Stark shift of fluoro(methyl)silane at 40 kV/cm

Treat fluoro(methyl)silane (SMILES C[SiH2]F) as a rigid rotor with principal axes a, b and c, ignoring nuclear spin. Its calculated dipole (B3LYP/def2-SVPD) is 1.84 D along the a axis and 0.51 D along the b axis. With no angular momentum about the field, a state is a function of the field's direction n = (x, y, z) in the frame (a, b, c). In GHz, with its rounded rotational constants, a coupling of 0.5034 per D·kV/cm and L = −i n×∇ on the unit sphere,

H = 19.4 L_x² + 6.56 L_y² + 5.39 L_z² − 37.1x − 10.3y.

Bound its lowest eigenvalue E, and how well 40 kV/cm orients the dipole. All claims are about this model, not about experiment.

Bounds, including derived ones and any figure marked "at least", are rounded outwards (lower ones down, upper ones up), and the field term's minimum is rounded down. Gaps and percentages come from the printed bounds.

The field term alone gives E ≥ −38.5033. To use the kinetic energy, take Barta's bound E ≥ min Hψ/ψ with ψ = exp(k·n). The linear part of this local energy is (11.95k_x − 37.1)x + (24.79k_y − 10.3)y, when k_z = 0, and the rest is −19.4(n×k)_x² − 6.56(n×k)_y² − 5.39(n×k)_z². Cancelling the linear part, with k ≈ (3.1, 0.415, 0), proves E ≥ −66.6, worse than before. The better choice k = (1.4, 0.26, 0) has

Hψ/ψ ≈ −20.37x − 3.855y − 0.364x² + 3.924xy − 10.564y² − 14.169z².

Add 14.17(x² + y² + z² − 1), which is zero, and complete the squares:

13.81(x + 0.1421y − 0.7377)² + 3.327(y − 0.1442)² + 0.00096z² − 21.753.

Done in exact fractions, this gives E ≥ −21.76.

From above, k = (1.7, 0.3, 0) has |⟨n⟩| = coth 2|k| − 1/(2|k|) = 0.712365, with |k| = 1.72627, and energy (0.712365/1.72627)(5.975·1.7² + 12.395·0.3² − 37.1·1.7 − 10.3·0.3). Hence E ≤ −19.71.

For a convergent ladder, keep the spherical harmonics up to J, and within the rest replace the field term by its minimum, about −38.5033. That lowers H and leaves only shell J + 1 coupled; higher shells lie above 5.39(J + 2)(J + 3) − 38.5033. At J = 0 the coupled levels solve E = −37.1²/[3(−26.55 − E)] − 10.3²/[3(−13.71 − E)], the rest of shell 1 lies at −12.54, and the bound is the least of all these.

J | lower | Ritz (upper) | gap/|E| | time
0 | −39 | 0 | 197% | 5 ms
1 | −24.7 | −16.8 | 40% | 6 ms
2 | −19.99 | −19.58 | 2.1% | 6 ms
3 | −19.8196 | −19.8100 | 0.048% | 6 ms
4 | −19.81701 | −19.81689 | 0.00061% | 9 ms
5 | −19.816988 | −19.816986 | 1.0×10⁻⁵% | 10 ms

So the exponentials miss E by 9.8% from below and 0.54% from above, and the ladder passes them at J = 2 and J = 3. Second-order perturbation theory, −(37.1²/11.95 + 10.3²/24.79)/3 = −39.8, is too low by at least 19. Harmonic libration about the field, with quanta 20.37 and 24.00, gives half their sum less 38.5033, or −16.32, too high by at least 3.4. Taken alone, the dipole along a gives [−19.177, −19.176] and the dipole along b gives [−1.3748, −1.3747]; their sum is too low by at least 0.73.

E is concave in the field, and its slope against the relative field is −√(37.1² + 10.3²)⟨cos⟩, for the angle between dipole and field. At 39.6 and 40.4 kV/cm it is at least −19.54372 and −20.09083, against at most −19.81698 midway. So (−19.54372 + 19.81698)/0.01 ≤ √(37.1² + 10.3²)⟨cos⟩ ≤ (−19.81698 + 20.09083)/0.01, and for fluoro(methyl)silane ⟨cos⟩ lies in [0.7097, 0.7113]. The last Ritz state has ⟨n⟩ = (0.703, 0.124, 0), uncertified, for a dipole along (0.964, 0.268, 0). The next eigenvalue of this H, 11.95 above E without a field, lies in [11.37984, 11.37988] by the last row's matrices, which is 31.1968 to 31.1969 above it.

Gaps and ratios use the printed bounds unless stated. Intermediate decimals and uncertified values are each rounded from full precision. The comparisons with E use the table's best bounds, which are tighter than the worked exponentials'.